Three qubits, and one mode with anisotropic coupling

With Pauli matrices X, Y, Z and an untruncated oscillator a, in units of a's quantum,
H = 1.5(Z₁ + Z₂) + 3Z₃ + a†a + [(0.3(X₁ + X₃) − 0.15i(Y₁ + Y₃) − 0.6X₂ + 0.3iY₂)a† + h.c.].
Bound the ground energy E from below, by sums of squares and by constraints on the ground state's moments.

Bounds are rounded outwards (lower ones down, upper ones up). Gaps and percentages come from the printed numbers.

H is real and commutes with Z₁Z₂Z₃(−1)^(a†a). A Ritz state with up to 8 quanta gives E ≤ −6.04649662, which is S ≈ 0.0465 below the uncoupled level at −6.000. Dropping the square A†A with A = 0.3(X₁ + X₃) − 0.15i(Y₁ + Y₃) − 0.6X₂ + 0.3iY₂ + a leaves −0.675 + 1.41Z₁ + 1.14Z₂ + 2.91Z₃ + 0.36(X₁X₂ + X₂X₃) + 0.09(Y₁Y₂ + Y₂Y₃) − 0.18X₁X₃ − 0.045Y₁Y₃, so E ≥ −6.1626, a gap of 2.5 S.

Any other squares A†A may be dropped too, if what remains acts on the qubits alone. Letting A combine a, a† and qubit operators of the same symmetry gives −6.04724, closing 99% of that gap. Further terms in A, the best pair first, with the runners-up in brackets:
X₁X₂Z₃a and X₁X₂Z₃a†: −6.046564, 99.9% closed (in their place, the pair with X₁X₂a would reach about −6.046568 and that with Z₁Z₂a −6.046610).

Pruned and rounded, such a certificate is H = R + Σ Qᵢⱼvᵢ†vⱼ, with Q positive semidefinite and given by its lower triangle:
v = (X₁, iY₁, X₂, iY₂, X₃, iY₃, a, a†),
Q = [0.312; −0.304, 0.3; −0.212, 0.204, 0.622; 0.196, −0.193, −0.573, 0.537; 0.123, −0.121, −0.244, 0.229, 0.482; −0.121, 0.121, 0.24, −0.228, −0.479, 0.478; 0.247, −0.207, −0.501, 0.402, 0.237, −0.215, 0.966; 0.053, −0.057, −0.099, 0.102, 0.063, −0.065, 0, 0.034].
Expanding reproduces H's terms with oscillators, here up to adjoints:
X₁a: 0.247 + 0.053 = 0.3
iY₁a: 0.207 − 0.057 = 0.15
X₂a: −0.501 − 0.099 = −0.6
iY₂a: −0.402 + 0.102 = −0.3
X₃a: 0.237 + 0.063 = 0.3
iY₃a: 0.215 − 0.065 = 0.15
a†a: 0.966 + 0.034 = 1
What remains is R = −2.765 + 0.892Z₁ + 0.354Z₂ + 2.042Z₃ + 0.424X₁X₂ + 0.386Y₁Y₂ − 0.246X₁X₃ − 0.242Y₁Y₃ + 0.488X₂X₃ + 0.456Y₂Y₃, whose lowest eigenvalue gives E ≥ −6.056. This short version closes 92% of the first gap.

Allowing every A that is linear in the oscillator is the same as minimizing ⟨H⟩ over moments of degree 2 with all ⟨A†A⟩ ≥ 0, and gives −6.04649663. An eigenstate also has ⟨[H, O]⟩ = 0.
A ground state has ⟨O†[H, O]⟩ ≥ 0 as well, since O cannot lower its energy. One case limits the fourth moment:
O = a²: ⟨0.6(X₁a†²a + X₃a†²a) − 0.3i(Y₁a†²a + Y₃a†²a) − 1.2X₂a†²a + 0.6iY₂a†²a + 2a†²a²⟩ ≤ 0.

With O running over the products whose commutator fits the degree, and ⟨Oᵢ†[H, Oⱼ]⟩ a positive matrix, these constraints leave the bound at −6.04649663, a gap of 2.2e-7 S, both at degree 2 (103 moments, 0.1 s) and at degree 4 (251 moments, 1 s). The solver's residuals are bounded with the ground state's ‖aᵏψ‖ ≤ 1.8ᵏ, which follows from taking those powers for O. Maximizing ⟨H⟩ under all the constraints gives E ≤ −6.0464940 with no trial state.

With ⟨H⟩ held below the Ritz bound, the squares and commutators of degree 4, with the limits on fourth moments, enclose these moments of the equal mixture of ground states:
moment | optimum with squares of degree 2 (uncertified) | proved
⟨Z₁⟩ | −0.992 | [−0.9925, −0.9924]
⟨Z₂⟩ | −0.975 | [−0.9754, −0.9753]
⟨Z₃⟩ | −0.998 | [−0.9977, −0.9976]
⟨X₁a⟩ | −0.070 | [−0.0704, −0.0703]
⟨iY₁a⟩ | 0.049 | [0.0493, 0.0494]
⟨X₂a⟩ | 0.127 | [0.1270, 0.1271]
⟨iY₂a⟩ | −0.093 | [−0.0931, −0.0930]
⟨X₃a⟩ | −0.039 | [−0.0393, −0.0392]
⟨iY₃a⟩ | 0.027 | [0.0273, 0.0274]